Proving the ground-state spin of a seven-site cluster with nine bonds as a site energy varies

The seven sites have one orbital each, and the nine bonds are 1–2–3–4–5, 1–4, 2–5, 2–6, 3–7 and 4–6. The Hamiltonian is H = −t Σ hᵢⱼ + U Σ nᵢ↑nᵢ↓, where hᵢⱼ = Σσ (c†ᵢσ cⱼσ + h.c.) hops along a bond. Here t = 1 and U = 6, so energies are in units of t.

Let H(λ) be this Hamiltonian with the energy of sites 1, 5 and 6 lowered by λ. E(S) is the finite model's lowest energy with five electrons and total spin S. Which spin is lowest at each point of 0 ≤ λ ≤ 1?

Lower bounds are rounded down, intervals where the spin is proved are rounded inwards, and those that contain a crossing outwards. Percentages come from the printed intervals.

Values on a grid prove nothing in between, but each E is a minimum of functions linear in λ, and so is concave. It therefore lies above the chord through any two lower bounds, between their points, and below the straight line ⟨H(λ)⟩ of any one trial state, whose slope is that state's occupation of the shifted sites, with a minus sign. The lower bounds below come from verified Cholesky factorizations (the numbers of multiplets are 490 for S = 1/2 and 224 for S = 3/2; 0.4 s in all), and the lines from the lowest state at each point, rounded upwards.

λ | E(1/2) ≥ | line above E(1/2) | E(3/2) ≥ | line above E(3/2) | other spins ≥
0 | −5.0193 | −5.0192 − 2.2237λ | −4.9308 | −4.9307 − 2.6348λ | −3.7282
0.23 | −5.5410 | −5.009 − 2.3126λ | −5.5407 | −4.9269 − 2.6682λ | −4.3065
0.3 | −5.7038 | −5.0019 − 2.3395λ | −5.7278 | −4.9242 − 2.6783λ | −4.4838
1 | −7.4388 | −4.6903 − 2.7484λ | −7.6373 | −4.8608 − 2.7764λ | −6.2900

The lines above E(3/2) from λ = 0.3 and 1 meet at λ ≈ 0.64628, at a height of −6.6551. The nearest rival chord, under E(1/2), is at −6.5621 there and clears both ends too, so S = 3/2 on that whole interval. Between λ = 0 and 0.23, the chord under E(3/2) minus the line −5.0192 − 2.2237λ above E(1/2) goes from 0.0884 to −0.010049, which gives S = 1/2 from 0 up to 0.206. The points were chosen one at a time, each near the middle of a long stretch that was still open. Using every interval's chords and the lines from its two ends, they decide this much:

point added | proved | share of the range left open
0 and 1 | S = 1/2 on (0, 0.18); S = 3/2 on (0.42, 1) | 24%
0.3 | S = 1/2 on (0, 0.224); S = 3/2 on (0.24, 1) | 1.6%
0.23 | S = 1/2 on (0, 0.23054); S = 3/2 on (0.23121, 1) | 0.067%

The doublet and the quartet cross somewhere in 0.23054 ≤ λ ≤ 0.23121. At λ = 0.23 their lines' slopes are −2.3126 and −2.6682, so raising λ favours the quartet.